Two strictly correlated electrons in a dome-shaped dot with a super-Gaussian core

In the continuous plane, two electrons have a density ρ that is the sum of a part ∝ exp(−r³), holding 1.5, and a part ∝ √(1 − r²/100) for r < 10, holding 0.5. Pairs at distance d repel with w = exp(−d/5)/d. V is the least mean repulsion of any plan, a joint distribution of the two positions with density ρ.

Bounds on the repulsion are rounded outwards (lower ones down, upper ones up). Gaps come from the printed numbers.

The distance is at most r₁ + r₂, with equality on opposite sides of the centre. Its mean is therefore at most ∫rρ ≈ 1.5·0.7385 + 0.5·5.890 ≈ 4.053, and as w is falling and convex, V ≥ w(∫rρ) ≥ 0.109. Convexity also makes it best to match small radii with large ones, since swapping partners brings two distances closer together whenever one pair has both larger radii. With N(r) the mean number within r, the optimal plan has N(r₁) = t and N(r₂) = 2 − t, for t uniform in (0, 1). The two radii meet at r = 0.876.

To bound its energy, cut t into K equal slices. Since w is convex, a pair's mean repulsion in a slice is at least w at its mean distance (Jensen), and at most the chord of w there, drawn across all distances that the positions' ranges allow (w at the least, if they are unbounded). For K = 5, with the chords from unrounded radii:
t | inner radius | outer radius | mean distance | repulsion ≥ | ≤
0 to 0.2 | 0 to 0.349 | 6.76 to ∞ | 0.232 + 8.17 | 0.022 | 0.039
0.2 to 0.4 | 0.349 to 0.502 | 3.72 to 6.76 | 0.429 + 5.33 | 0.054 | 0.069
0.4 to 0.6 | 0.502 to 0.629 | 1.25 to 3.72 | 0.567 + 1.97 | 0.237 | 0.311
0.6 to 0.8 | 0.629 to 0.750 | 1.02 to 1.25 | 0.6896 + 1.125 | 0.383 | 0.389
0.8 to 1 | 0.750 to 0.876 | 0.876 to 1.02 | 0.812 + 0.947 | 0.399 | 0.404

Averaging over the slices, with the last upper bound standing for V in gap/V:
K | V ≥ | V ≤ | gap/V | time
1 | 0.109 | 0.958 | 375% | <0.01 s
2 | 0.213 | 0.448 | 104% | <0.01 s
5 | 0.2190 | 0.2424 | 10% | 0.01 s
20 | 0.22582 | 0.22760 | 0.79% | 0.04 s
100 | 0.226299 | 0.226378 | 0.035% | 0.2 s
500 | 0.2263172 | 0.2263208 | 0.0016% | 0.8 s

The dual certificate is the Kantorovich potential u, with u′(r) = w′(r + f), where f is the partner's radius, and u(∞) = 0. Then u(r₁) + u(r₂) − w(d) is greatest on the plan, where it equals 0.604, so V = ∫ρu − 0.604. Uncertified values:
r | N(r) | f | w(r + f) | u(r) | u(f)
0.077 | 0.010 | 9.63 | 0.015 | 0.604 | 0.015
0.17 | 0.048 | 8.89 | 0.018 | 0.604 | 0.019
0.3 | 0.149 | 7.45 | 0.027 | 0.603 | 0.029
0.43 | 0.299 | 5.39 | 0.054 | 0.601 | 0.057
0.54 | 0.458 | 2.39 | 0.190 | 0.596 | 0.198
0.63 | 0.601 | 1.248 | 0.366 | 0.577 | 0.394
0.72 | 0.750 | 1.07 | 0.391 | 0.551 | 0.444
0.81 | 0.897 | 0.948 | 0.400 | 0.524 | 0.481
0.91 | 1.050 | 0.8437 | 0.402 | 0.493 | 0.513
1.1 | 1.281 | 0.701 | 0.387 | 0.435 | 0.557
3.7 | 1.599 | 0.502 | 0.103 | 0.108 | 0.599
7.4 | 1.848 | 0.304 | 0.028 | 0.030 | 0.603